Lower bounds from spin-reflection positivity for the 2-vinylallyl radical in the Hubbard model

The molecule is C₅H₇, with the SMILES [CH2]C(=C)C=C. Its five carbons, numbered in that order, have one π orbital each, and the four bonds are 1–2–3, 4–5 and 2–4. The Hamiltonian is H = −t Σ hᵢⱼ + U Σ nᵢ↑nᵢ↓, where hᵢⱼ = Σσ (c†ᵢσ cⱼσ + h.c.) hops along a bond. Here t = 1 and U = 3, so energies are in units of t.

E(M) is the lowest energy of this finite lattice model with five π electrons and Sᶻ = M, that is, with total spin at least M. We certify these energies and the spin gap.

Bounds are rounded outwards (lower ones down, upper ones up), unless marked ≈. Differences and percentages come from the printed numbers, and errors marked < are rounded up.

Atoms 1, 3 and 4 form one sublattice, against two in the other, and we start from half the difference, M = 1/2. Exchange particles and holes for the down spins, with a sign on one sublattice. A state becomes a 10×10 matrix W, indexed by the occupations a of three up electrons and b of three down holes. H acts as L(W) = TW + WT + D∘W, where T is the spinless hopping, ∘ multiplies entries, and D(a, b) = 9 − 3a·b. The cross term is minus a Gram matrix.

Replacing a Hermitian W by |W| can't raise that term and changes no other, so some lowest state has W₀ ⪰ 0 (Lieb). If W ≻ 0 and L(W) ⪰ eW, then E(1/2) tr(W₀W) = tr(W₀L(W)) ≥ e tr(W₀W). This matrix form of Barta's bound needs only 10×10 factorizations for 100 amplitudes. The Hückel levels are ±1.848, ±0.765 and 0. W = 1 has L(W) = 2T, so the lowest three give e ≈ 2×(−2.613) = −5.226. The best determinant found gives −2.36323 and a converged Lanczos vector −2.80669. Errors below are measured from the latter, as shares of the correlation energy between the two, 0.44346.

The matrix exp(−βT) is a projected spin-density-wave state, and multiplying its entries by exp(−gD), a Gutzwiller factor, keeps it positive. With tr W² = 1 and δ = 10⁻⁷ added to the diagonal, the largest e and the Rayleigh quotient bracket E(1/2) (a dash is below −100):

β | g = 0 | g = 0.05 | g = 0.1 | g = 0.2 | g = 0.3
0.3 | [−3.61, −2.01] | [−3.77, −1.85] | [−4.0, −1.6] | [−4.2, −1.3] | [−4.5, −1.0]
0.5 | [−3.74, −2.46] | [−3.24, −2.38] | [−3.41, −2.25] | [−3.74, −1.92] | [−4.1, −1.5]
0.7 | [−13, −2.54] | [−4.8, −2.57] | [−3.11, −2.53] | [−3.43, −2.28] | [−3.76, −1.92]
1.5 | [–, −2.21] | [−20, −2.48] | [−8.0, −2.65] | [−3.12, −2.722] | [−3.30, −2.50]
3 | [–, −1.93] | [−31, −2.27] | [−14, −2.52] | [−6.3, −2.731] | [−4.1, −2.61]
10 | [–, −1.85] | [−38, −2.20] | [−18, −2.46] | [−16, −2.70] | [−16, −2.60]

The best lower bound here, at β = 0.7 and g = 0.1, errs by 68%, and the best upper bound, at β = 3 and g = 0.2, by 17%. The latter state's own lower bound is worse than that of W = 1. Lanczos vectors grown from W = 1 needn't be positive, so δ is tuned for their lower bounds.

steps | least eigenvalue of W | δ | E(1/2) ≥ | error | E(1/2) ≤ | error
4 | 0.03 | 0.1 | −3.11 | 68% | −2.648 | 36%
8 | 0.01 | 0.01 | −2.892 | 19% | −2.8035 | 0.72%
12 | 0.01 | 0.001 | −2.829 | 5.0% | −2.80667 | 0.0045%
16 | 0.01 | 10⁻⁴ | −2.8079 | 0.27% | −2.80669 | <0.003%

After 29 Lanczos steps, W's eigenvalues begin 0.905, 0.292, 0.233, 0.166 and 0.071. With δ = 10⁻⁷ it proves −2.80670 ≤ E(1/2) ≤ −2.80669, in 0.01 s. Other sectors go the same way.

M | size of W | free electrons | E(M) ≥ | E(M) ≤ | E(M) − E(M − 1)
1/2 | 10 | −5.226 | −2.8067 | −2.8066 | –
3/2 | 5 | −3.696 | −2.0438 | −2.0437 | [0.7628, 0.7630]
5/2 | 1 | 0.000 | 0.0000 | 0.0000 | [2.0437, 2.0438]

So the ground state is a doublet, and the lowest state of higher spin is 0.7628 to 0.7630 above it, against 1.530 for free electrons.